Barta's bound for the XXZ model on an 18-site fragment of the honeycomb lattice

For 18 spins 1/2, H = Σ (SᵢˣSⱼˣ + SᵢʸSⱼʸ + 0.5 SᵢᶻSⱼᶻ) over 19 bonds: 1–2, 2–5, 3–6, 4–5, 4–7, 5–8, 6–7, 7–9, 8–10, 9–10, 9–12, 10–13, 11–12, 11–14, 12–15, 13–16, 15–16, 16–17, 17–18. Bound the lowest energy E with total Sᶻ = 0, and the step from E to the lowest energy with Sᶻ = 1.

Bounds are rounded outwards (lower ones down, upper ones up) unless marked “about”, and the stars' minima are rounded down. Errors and the step's range come from the printed bounds.

Rotating the sublattice {1,3,5,7,10,12,14,16,18} by π about z (Marshall) makes every exchange element −1/2, so E ≥ min Hψ/ψ for any ψ > 0 on the 48,620 configurations with 9 spins down. If a counts antiparallel bonds, ψ = 1 has Hψ/ψ = 2.375 − 0.75a. As a is at most 19 and averages 19×2×9×9/(18×17) = 171/17, −11.875 ≤ E ≤ −5.169.

Take ψ = tᵃ with t = 1.26. Exchanging an antiparallel bond's spins adds −½t^(the change in a) to the diagonal energy. The worst configuration at each a:
a | configurations | down spins of the worst | Hψ/ψ
19 | 2 | {2,4,6,8,9,11,13,15,17} | −2.375 − ½(4t⁻¹ + 12t⁻³ + 3t⁻⁴) ≥ −7.557
18 | 8 | {1,4,6,8,9,11,13,15,17} | −2.125 − ½(t + 5t⁻¹ + 9t⁻³ + 3t⁻⁴) ≥ −7.584
17 | 28 | {2,4,6,8,9,12,13,14,17} | −1.875 − ½(t + 7t⁻¹ + 2t⁻² + 7t⁻³) ≥ −7.663
16 | 180 | {2,3,4,8,9,12,13,14,17} | −1.625 − ½(2t + 1 + 7t⁻¹ + t⁻² + 5t⁻³) ≥ −7.728
15 | 642 | {2,3,5,7,9,13,14,15,17} | −1.375 − ½(3t + 2 + 7t⁻¹ + 3t⁻³) ≥ −7.793
14 | 1620 | {1,3,4,7,8,11,12,13,17} | −1.125 − ½(4t + 2 + 8t⁻¹) ≥ −7.820
13 | 3618 | {2,3,5,7,9,10,14,16,17} | −0.875 − ½(t⁴ + 4t + 8t⁻¹) ≥ −7.830
12 | 6180 | {2,3,4,5,9,11,12,13,17} | −0.625 − ½(2t³ + 4t + 2 + 4t⁻¹) ≥ −7.733
11 | 8028 | {1,6…10,14,15,17} | −0.375 − ½(3t³ + t² + 3t + 4t⁻¹) ≥ −7.647
10 | 8888 | {1,6…10,14,16,17} | −0.125 − ½(t⁴ + 2t³ + 6t + t⁻¹) ≥ −7.563
9 | 8004 | {2,3,5,8…12,17} | 0.125 − ½(t⁴ + 3t³ + 4t + t⁻¹) ≥ −7.053
8 | 5788 | {2,3,4,5,11,12,13,15,16} | 0.375 − ½(t⁴ + 4t³ + 3t) ≥ −6.776
7 | 3486 | {1,3,4,6,7,13,14,15,16} | 0.625 − ½(t⁴ + 4t³ + 2t) ≥ −5.896
6 | 1484 | {1,2,3,6,7,9,10,13,14} | 0.875 − ½(t⁴ + 4t³ + t) ≥ −5.016
5 | 550 | {1,2,5,8…13} | 1.125 − ½(t⁴ + 3t³ + t) ≥ −3.766
4 | 92 | {1,2,4,5,7,9,11,12,14} | 1.375 − ½(t⁴ + 3t³) ≥ −2.886
3 | 22 | {1,2,4,5,7,8,9,10,13} | 1.625 − ½(t⁴ + 2t³) ≥ −1.636
So E ≥ −7.830. Raising t worsens the row a = 13, and lowering it a = 14. Numerically, those values of a hold 18% and 21% of the true state's weight.

For comparison, a star of d bonds with Sᶻ = m has its lowest level at −Δ/4 − ½√((d+1)²/4 + (Δ² − 1)m²) if |m| ≤ (d − 1)/2, where Δ = 0.5 is the zz coupling. Its polarized states, at Δd/4, lie higher. H is the sum of the stars of 2 and 3 bonds around {2,4,6,8,9,11,13,15,17}, with the minima −0.125 − ½√(1.5² − 0.75×0.5²) and −0.125 − 4/4, so E ≥ −8×0.844 − 1.125 = −7.877.

The eigenvector certifies −6.97429 ≤ E ≤ −6.97428. Barta's and Rayleigh's bounds, each optimized, with parameters counted after symmetry and errors relative to that upper end:
  tᵃ (1 parameter): −7.821 (12%) and −6.475 (7.2%)
  a factor per bond (10 parameters, 0.2 s): −7.514 (7.7%) and −6.785 (2.7%)
  + pairs at distance 2 (24 parameters, 0.6 s): −7.360 (5.5%) and −6.892 (1.2%)
  + all pairs (71 parameters, 4 s): −7.140 (2.4%) and −6.9660 (0.12%)
Rayleigh's best t is about 1.448, and at its unrounded value Barta's bound is about −10.1.

With 8 spins down, such functions give [−6.99, −6.753]. So by them alone the step lies between −6.99 + 6.966 = −0.024 and −6.753 + 7.14 = 0.387, which doesn't even show its sign. That sector's eigenvector certifies [−6.76663, −6.76662], and the two eigenvectors narrow the difference to [0.20765, 0.20767].